# A lower bound from local energies: the π electrons of the benzenium ion with its C4–H10 bond stretched to 1.25 Å

The benzenium ion (C₆H₇⁺, SMILES C1=C[CH+]C=CC1, with its heavy atoms numbered from the left), with its C4–H10 bond stretched from 1.08 to 1.25 Å. Bond lengths in Å: C1–C2, C4–C5 1.37; C2–C3, C3–C4 1.40. We keep 4 electrons in 5 atom-centred combinations of RHF/6-31G* orbitals, and freeze the other 38. They are 1 = p(C1), 2 = p(C2), 3 = p(C3), 4 = p(C4), 5 = p(C5). Only the Coulomb integrals (pp|qq) are kept, and the mean field of the others is included in h. Off-diagonal elements of h that are smaller than 30 millihartree are dropped.

H = Σ h_pq E_pq + ½ Σ (pq|rs) (E_pq E_rs − δ_qr E_ps), where E_pq = a†_p↑ a_q↑ + a†_p↓ a_q↓. It is defined by these rounded integrals, in units of 10 millihartree, with h_pq = h_qp and (pq|rs) = (qp|rs) = (rs|pq). Any others are zero.
h11 = −117, h22 = −133, h33 = −134, h44 = −133, h55 = −117, h12 = −15, h15 = 4, h23 = −14, h34 = −14, h45 = −15
(11|11) = 61, (11|22) = 33, (11|33) = 21, (11|44) = 18, (11|55) = 21, (22|22) = 62, (22|33) = 32, (22|44) = 20, (22|55) = 18, (33|33) = 63, (33|44) = 32, (33|55) = 21, (44|44) = 62, (44|55) = 33, (55|55) = 61

Proved bounds are rounded outwards, and the gaps between them come from the printed numbers. Means, estimates and other approximate numbers below are rounded one at a time, so a list of them can miss its exact total in the last digit, and one that shows as zero may just be small. The bounds and gains that are used to compare choices come from unrounded coefficients, so a proof with rounded ones can differ from them. Choices that are combined are tuned again together, so their gains do not simply add.

The aim is to bound the lowest energy E with two up and two down electrons from below, using only a guess at the sizes of the ground state's amplitudes.

## A trial state

For an upper bound use a Gutzwiller state ψ. Start from the determinant with these molecular orbitals, given as unnormalized combinations of orbitals 1 to 5:
two electrons in each of (41, 50, 29, 1, −11) and (−11, 1, 29, 50, 41)
Expand it in occupations of the original orbitals, and multiply each term by g_p for every doubly occupied p, with g = (0.55, 0.8, 0.65, 0.8, 0.55).
Let z1 be the number of electrons in orbital 1 minus one, m1 its up electrons minus its down electrons, and so on. Summing exactly over the determinants of ψ gives, after rounding,
⟨z⟩ ≈ (−0.33, 0.01, −0.35, 0.01, −0.33)
⟨z²⟩ ≈ (0.43, 0.39, 0.48, 0.39, 0.43)
The off-diagonal elements of h contribute −78.444 to its energy and the rest of H −344.796, both rounded up, so E ≤ −423.24.

## One square for each pair of determinants

Choose any positive number u_I for each determinant I. If H connects I and J by the element t, take the vector v = u_J |I⟩ ± u_I |J⟩, with the sign of t. The nonnegative operator |t| v v†/(u_I u_J) has that same element, and has |t| u_J/u_I and |t| u_I/u_J on its diagonal. Subtracting one of these for every such pair leaves a diagonal operator, with the values
e_I = H_II − Σ_J |H_IJ| u_J/u_I, summed over J ≠ I.
So E is at least the lowest of these local energies, which is Barta's inequality. The off-diagonal elements of H are the h_pq, for an electron that moves between p and q. Measure the local energies from −361, the lowest H_II, and write a determinant by what each orbital holds.

Taking every u = 1 gives Gershgorin's bound.

The lowest local energies are those of these determinants, and of any with the same sum:
|0↑↓↑↓⟩: 0 − 4·14 − 3·15 − 4 = −105
|↑↓0↑↓⟩: 4 − 4·15 − 2·14 − 2·4 = −92
|020↑↓⟩: 16 − 4·15 − 3·14 − 4 = −90
So E ≥ −361 − 105 = −466. The mean local energy, weighted by u², is about −41.68.
That mean is the energy of u itself when the signs are ignored, so no choice of u can give a bound above it.

## Improving the guess

Raising u for a determinant raises its own local energy and lowers its neighbours'. So u should grow where the local energy is lowest. Take u to be a product of factors g^f, like a Jastrow factor, where each f is a simple function of the occupations. These are the families to try:
- each orbital's charge: z1, z2, z3, z4, z5
- Gutzwiller factors: z1², z2², z3², z4², z5²
- spins across the strong hops: m1 m2, m2 m3, m3 m4, m4 m5
- charges across the strong hops: z1 z2, z2 z3, z3 z4, z4 z5
- both ends of a strong hop charged: z1² z2², z2² z3², z3² z4², z4² z5²
- other pairs of charges: z1 z3, z1 z4, z1 z5, z2 z4, z3 z5
- other coupled spins: m1 m5
A family is promising if it accounts for much of the variation in the local energy. So each round shows the share of its variance, weighted by u², that a least-squares fit gains from the family. But the bound depends only on the lowest local energies, so a family helps only if it tells those determinants from their neighbours. The last column is the lowest local energy with that family added, when all the g are tuned to make it highest (computed, not proved). We take the best by that column, for up to four rounds. After each choice we tune the g with a preference for values near 1, round them, and then adjust them in steps of 0.01 to raise the bound. That preference, as well as the rounding, can leave the bound below the value in the table.

## Round 1

| family | share of the variance | lowest local energy |
| --- | --- | --- |
| each orbital's charge | 6% | −102.4 |
| Gutzwiller factors | 36% | −93.1 |
| spins across the strong hops | 27% | −91.2 |
| charges across the strong hops | 28% | −100.0 |
| both ends of a strong hop charged | 21% | −96.4 |
| other pairs of charges | 55% | −105.0 |
| other coupled spins | 1% | −102.9 |

Take spins across the strong hops. Tuning, rounding and adjusting the g gives
u = 0.94^(m1 m2) · 0.93^(m2 m3) · 0.93^(m3 m4) · 0.94^(m4 m5)

The lowest local energies are those of these determinants, and of any with the same sum, where the ratios are shown rounded:
|0↑↓↑↓⟩: 0 − 30·0.8742 − 28·0.8649 − 28·0.8130 − 15·0.9300 − 4·1.0000 ≈ −91.16
|020↑↓⟩: 16 − 48·0.940 − 30·1.064 − 14·1.156 − 14·1.000 ≈ −91.22
|02020⟩: 33 − 60·1.064 − 56·1.075 ≈ −91.04
So E ≥ −361 − 91.23 = −452.23. The mean local energy, weighted by u², is about −43.99.

## Round 2

| family | share of the variance | lowest local energy |
| --- | --- | --- |
| each orbital's charge | 6% | −82.6 |
| Gutzwiller factors | 20% | −82.3 |
| charges across the strong hops | 36% | −75.4 |
| both ends of a strong hop charged | 13% | −78.9 |
| other pairs of charges | 51% | −72.2 |
| other coupled spins | 2% | −91.0 |

Take other pairs of charges. Tuning, rounding and adjusting the g gives
u = 0.72^(m1 m2) · 0.83^(m2 m3) · 0.84^(m3 m4) · 0.77^(m4 m5) · 1.4^(z1 z3) · 1.09^(z1 z4) · 0.93^(z1 z5) · 1.03^(z2 z4) · 1.3^(z3 z5)

The lowest local energies are those of these determinants, and of any with the same sum, where the ratios are shown rounded:
|0↑↓↑↓⟩: 0 − 14·0.976 − 15·0.830 − 15·0.758 − 14·0.690 − 15·0.552 − 14·0.498 − 14·0.418 − 4·1.069 ≈ −72.52
|↑0↓↑↓⟩: 6 − 29·0.666 − 29·0.628 − 15·1.205 − 14·1.167 − 8·0.828 ≈ −72.56
|020↑↓⟩: 16 − 30·0.9921 − 14·1.0245 − 15·0.8797 − 14·0.7229 − 15·0.6740 − 14·0.5820 − 4·0.7150 ≈ −72.54
So E ≥ −361 − 72.57 = −433.57. The mean local energy, weighted by u², is about −53.44.

## Round 3

| family | share of the variance | lowest local energy |
| --- | --- | --- |
| each orbital's charge | 11% | −69.0 |
| Gutzwiller factors | 5% | −70.6 |
| charges across the strong hops | 8% | −70.4 |
| both ends of a strong hop charged | 3% | −70.6 |
| other coupled spins | 0% | −72.1 |

Take each orbital's charge. Tuning, rounding and adjusting the g gives
u = 0.67^(m1 m2) · 0.84^(m2 m3) · 0.87^(m3 m4) · 0.68^(m4 m5) · 1.51^(z1 z3) · 1.18^(z1 z4) · 0.99^(z1 z5) · 1.02^(z2 z4) · 1.37^(z3 z5) · 0.92^(z1) · 0.97^(z2) · 1.11^(z3) · 1.08^(z4) · 0.94^(z5)

The lowest local energies are those of these determinants, and of any with the same sum, where the ratios are shown rounded:
|↑↓↑0↓⟩: 6 − 15·1.3206 − 14·1.2019 − 15·0.6865 − 14·0.6569 − 15·0.4614 − 14·0.4822 − 4·0.8159 − 4·0.5613 ≈ −69.31
|↑020↓⟩: 27 − 14·1.61240 − 14·1.52228 − 15·0.82220 − 15·0.80777 − 14·0.74557 − 14·0.68335 − 4·1.10492 − 4·0.92342 ≈ −69.45
|0↑20↓⟩: 30 − 14·2.505 − 15·1.238 − 14·1.294 − 14·0.817 − 15·0.704 − 4·1.364 ≈ −69.21
So E ≥ −361 − 69.46 = −430.46. The mean local energy, weighted by u², is about −56.64.

## Round 4

| family | share of the variance | lowest local energy |
| --- | --- | --- |
| Gutzwiller factors | 16% | −66.7 |
| charges across the strong hops | 15% | −68.5 |
| both ends of a strong hop charged | 3% | −68.7 |
| other coupled spins | 0% | −68.3 |

Take Gutzwiller factors. Tuning, rounding and adjusting the g gives
u = 0.64^(m1 m2) · 0.87^(m2 m3) · 0.82^(m3 m4) · 0.69^(m4 m5) · 1.77^(z1 z3) · 1.95^(z1 z4) · 1.22^(z1 z5) · 1.4^(z2 z4) · 0.96^(z3 z5) · 1.04^(z1) · 0.91^(z2) · 0.96^(z3) · 1.35^(z4) · 0.81^(z5) · 1.14^(z1²) · 0.93^(z2²) · 0.88^(z3²) · 1.24^(z4²) · 0.79^(z5²)

The lowest local energies are those of these determinants, and of any with the same sum, where the ratios are shown rounded:
|↑↓↓↑0⟩: 0 − 14·1.388 − 15·0.833 − 15·0.772 − 15·0.731 − 14·0.762 − 4·0.496 ≈ −67.12
|0↑↑↓↓⟩: 0 − 14·1.9026 − 14·1.1677 − 15·1.0716 − 4·2.0148 ≈ −67.12
|↑↓0↑↓⟩: 4 − 15·1.0815 − 15·1.0509 − 14·0.8702 − 14·0.7947 − 15·0.4381 − 15·0.4225 − 4·0.4681 − 4·0.2270 ≈ −66.98
So E ≥ −361 − 67.13 = −428.13. The mean local energy, weighted by u², is about −59.83.

## Where the slack is

The bound is about 4.89 below the upper bound. In ψ the squares account for 1.43 of that, and local energies above the lowest for 3.45. Rounding accounts for the remaining 0.01. A perfect u would make all the local energies equal, and give about −423.86 (computed, not proved), which is the lowest energy if every off-diagonal element of H is made negative. That is E itself, to these digits, so the fermions' signs cost nothing here.

## Result

So −428.13 ≤ E ≤ −423.24 is proved for this Hamiltonian. The window is 4.89 wide (about 49 millihartree). Diagonalizing in floating point gives E ≈ −423.86, which isn't part of the proof.

# The same method for the π electrons of glyoxylic acid with its O1–C2 bond stretched to 1.85 Å

Glyoxylic acid (C₂H₂O₃, SMILES O=CC(=O)O, with its heavy atoms numbered from the left), with its O1–C2 bond stretched from 1.19 to 1.85 Å. Bond lengths in Å: C3–O4 1.20. We keep 6 electrons in 5 atom-centred combinations of RHF/6-31G* orbitals, and freeze the other 32. They are 1 = p(O1), 2 = p(C2), 3 = p(C3), 4 = p(O4), 5 = p(O5). Only the Coulomb integrals (pp|qq) are kept, and the mean field of the others is included in h. Off-diagonal elements of h that are smaller than 20 millihartree are dropped.

H = Σ h_pq E_pq + ½ Σ (pq|rs) (E_pq E_rs − δ_qr E_ps), where E_pq = a†_p↑ a_q↑ + a†_p↓ a_q↓. It is defined by these rounded integrals, in units of 10 millihartree, with h_pq = h_qp and (pq|rs) = (qp|rs) = (rs|pq). Any others are zero.
h11 = −178, h22 = −145, h33 = −191, h44 = −190, h55 = −219, h12 = −5, h23 = −11, h24 = 2, h34 = −18, h35 = −14, h45 = 3
(11|11) = 77, (11|22) = 27, (11|33) = 17, (11|44) = 13, (11|55) = 17, (22|22) = 62, (22|33) = 30, (22|44) = 21, (22|55) = 21, (33|33) = 66, (33|44) = 39, (33|55) = 35, (44|44) = 81, (44|55) = 23, (55|55) = 79

The aim is to bound the lowest energy E with three up and three down electrons from below, using only a guess at the sizes of the ground state's amplitudes.

## A trial state

For an upper bound use a Gutzwiller state ψ. Start from the determinant with these molecular orbitals, given as unnormalized combinations of orbitals 1 to 5:
two electrons in each of (0, 2, 10, −5, 50), (0, 5, 23, 50, 0) and (50, 6, 1, −1, 0)
Expand it in occupations of the original orbitals, and multiply each term by g_p for every doubly occupied p, with g = (0.35, 0.75, 0.95, 0.5, 0.6).
Summing exactly over the determinants of ψ gives, after rounding,
⟨z⟩ ≈ (0.81, −0.78, −0.18, 0.33, 0.82)
⟨z²⟩ ≈ (0.81, 0.79, 0.42, 0.43, 0.83)
The off-diagonal elements of h contribute −52.625 to its energy and the rest of H −721.848, both rounded up, so E ≤ −774.47.

## One square for each pair of determinants

The off-diagonal elements of H are the h_pq, for an electron that moves between p and q. Measure the local energies from −736, the lowest H_II, and write a determinant by what each orbital holds.

Taking every u = 1 gives Gershgorin's bound.

The lowest local energies are those of these determinants, and of any with the same sum:
|20↑↓2⟩: 0 − 2·18 − 14 − 11 − 2·5 − 3 − 2 = −76
|↑↓↑↓2⟩: 12 − 2·18 − 2·11 − 14 − 2·5 − 3 = −73
|↑↓022⟩: 18 − 2·18 − 2·14 − 11 − 2·5 − 2 = −69
So E ≥ −736 − 76 = −812. The mean local energy, weighted by u², is about 16.96.

## Improving the guess

Take u to be a product of factors g^f, like a Jastrow factor, where each f is a simple function of the occupations. These are the families to try:
- each orbital's charge: z1, z2, z3, z4, z5
- Gutzwiller factors: z1², z2², z3², z4², z5²
- spins across the strong hops: m2 m3, m3 m4, m3 m5
- charges across the strong hops: z2 z3, z3 z4, z3 z5
- both ends of a strong hop charged: z2² z3², z3² z4², z3² z5²
- other pairs of charges: z1 z2, z1 z3, z2 z4, z2 z5, z4 z5
- other coupled spins: m1 m2, m2 m4, m4 m5
The last column is the lowest local energy with that family added, when all the g are tuned to make it highest (computed, not proved).

## Round 1

| family | share of the variance | lowest local energy |
| --- | --- | --- |
| each orbital's charge | 63% | −62.7 |
| Gutzwiller factors | 27% | −62.9 |
| spins across the strong hops | 7% | −67.2 |
| charges across the strong hops | 16% | −71.0 |
| both ends of a strong hop charged | 13% | −70.1 |
| other pairs of charges | 17% | −71.6 |
| other coupled spins | 4% | −69.1 |

Take each orbital's charge. Tuning, rounding and adjusting the g gives
u = 0.86^(z1) · 0.74^(z2) · 0.84^(z3) · 0.84^(z4) · 2.2^(z5)

The lowest local energies are those of these determinants, and of any with the same sum, where the ratios are shown rounded:
|20↑↓2⟩: 0 − 36·1.000 − 13·0.881 − 10·0.860 − 17·0.382 ≈ −62.55
|↑↓↑↓2⟩: 12 − 36·1.0000 − 11·1.1351 − 11·0.8810 − 17·0.3818 − 5·1.1622 − 5·0.8605 ≈ −62.78
|20↑2↓⟩: 27 − 17·2.619 − 18·1.000 − 15·0.881 − 10·0.860 − 14·0.382 ≈ −62.69
So E ≥ −736 − 62.79 = −798.79. The mean local energy, weighted by u², is about −1.45.

## Round 2

| family | share of the variance | lowest local energy |
| --- | --- | --- |
| Gutzwiller factors | 32% | −50.4 |
| spins across the strong hops | 7% | −53.7 |
| charges across the strong hops | 6% | −56.0 |
| both ends of a strong hop charged | 10% | −54.8 |
| other pairs of charges | 17% | −59.8 |
| other coupled spins | 9% | −53.9 |

Take Gutzwiller factors. Tuning, rounding and adjusting the g gives
u = 1.18^(z1) · 0.4^(z2) · 0.76^(z3) · 1.18^(z4) · 2.42^(z5) · 0.78^(z1²) · 0.69^(z2²) · 0.71^(z4²) · 0.76^(z5²)

The lowest local energies are those of these determinants, and of any with the same sum, where the ratios are shown rounded:
|20↑↓2⟩: 0 − 18·1.1024 − 11·0.7628 − 18·0.4573 − 10·0.6298 − 14·0.4132 − 3·0.4555 − 2·0.3488 ≈ −50.61
|20↑2↓⟩: 27 − 14·2.4200 − 18·0.9071 − 11·0.7628 − 3·2.1953 − 10·0.6298 − 14·0.2387 − 4·0.6919 ≈ −50.59
|202↑↓⟩: 31 − 14·2.420 − 18·1.102 − 22·0.763 − 10·0.630 − 3·1.107 − 3·0.263 − 2·0.349 ≈ −50.61
So E ≥ −736 − 50.62 = −786.62. The mean local energy, weighted by u², is about −24.70.

## Round 3

| family | share of the variance | lowest local energy |
| --- | --- | --- |
| spins across the strong hops | 10% | −48.3 |
| charges across the strong hops | 23% | −45.5 |
| both ends of a strong hop charged | 4% | −49.0 |
| other pairs of charges | 27% | −44.3 |
| other coupled spins | 10% | −47.0 |

Take other pairs of charges. Tuning, rounding and adjusting the g gives
u = 1.79^(z1) · 0.59^(z2) · 0.6^(z3) · 0.85^(z4) · 1.91^(z5) · 0.33^(z1²) · 0.67^(z2²) · 0.91^(z3²) · 0.75^(z4²) · 0.81^(z5²) · 0.41^(z1 z2) · 1.21^(z1 z3) · 0.9^(z2 z4) · 0.95^(z2 z5) · 1.14^(z4 z5)

The lowest local energies are those of these determinants, and of any with the same sum, where the ratios are shown rounded:
|202↑↓⟩: 31 − 14·2.4650 − 18·1.0722 − 22·0.5465 − 10·0.5051 − 3·1.1344 − 3·0.2503 − 2·0.3186 ≈ −44.67
|2↑02↓⟩: 43 − 36·1.2515 − 11·2.4552 − 3·2.4268 − 14·0.2968 − 5·0.7288 − 2·0.2542 ≈ −44.65
|220↑↓⟩: 95 − 22·4.9225 − 18·0.7822 − 2·3.9334 − 14·0.3561 − 3·1.2640 − 3·0.2247 ≈ −44.69
So E ≥ −736 − 44.7 = −780.7. The mean local energy, weighted by u², is about −33.95.

## Round 4

| family | share of the variance | lowest local energy |
| --- | --- | --- |
| spins across the strong hops | 26% | −42.6 |
| charges across the strong hops | 1% | −44.1 |
| both ends of a strong hop charged | 3% | −43.5 |
| other coupled spins | 25% | −41.4 |

Take other coupled spins. Tuning, rounding and adjusting the g gives
u = 2.15^(z1) · 0.55^(z2) · 0.56^(z3) · 0.83^(z4) · 1.8^(z5) · 0.85^(z1²) · 0.74^(z2²) · 0.9^(z3²) · 0.75^(z4²) · 0.83^(z5²) · 0.35^(z1 z2) · 1.12^(z1 z3) · 1.04^(z2 z5) · 1.14^(z4 z5) · 0.41^(m1 m2) · 1.02^(m2 m4) · 0.99^(m4 m5)

The lowest local energies are those of these determinants, and of any with the same sum, where the ratios are shown rounded:
|20022⟩: 11 − 36·0.9820 − 28·0.4255 − 10·0.4044 − 4·0.3738 ≈ −41.81
|20↑2↓⟩: 27 − 14·2.3499 − 18·0.9160 − 3·2.3077 − 11·0.3733 − 10·0.3472 − 14·0.2375 − 2·0.4138 − 2·0.4056 ≈ −41.85
|↑↓↑2↓⟩: 43 − 14·2.737 − 18·0.802 − 5·2.880 − 3·2.448 − 11·0.278 − 11·0.268 − 14·0.204 − 5·0.188 − 2·0.265 ≈ −41.83
So E ≥ −736 − 41.86 = −777.86. The mean local energy, weighted by u², is about −40.20.

## Where the slack is

The bound is about 3.39 below the upper bound. In ψ the squares account for 2.63 of that, and local energies above the lowest for 0.76. A perfect u would make all the local energies equal, and give about −776.61 (computed, not proved), which is the lowest energy if every off-diagonal element of H is made negative. The rest of the way to E is the price of ignoring the signs, which can't all be favourable around every loop of moves.

## Result

So −777.86 ≤ E ≤ −774.47 is proved for this Hamiltonian. The window is 3.39 wide (about 34 millihartree). Diagonalizing in floating point gives E ≈ −774.61, which isn't part of the proof.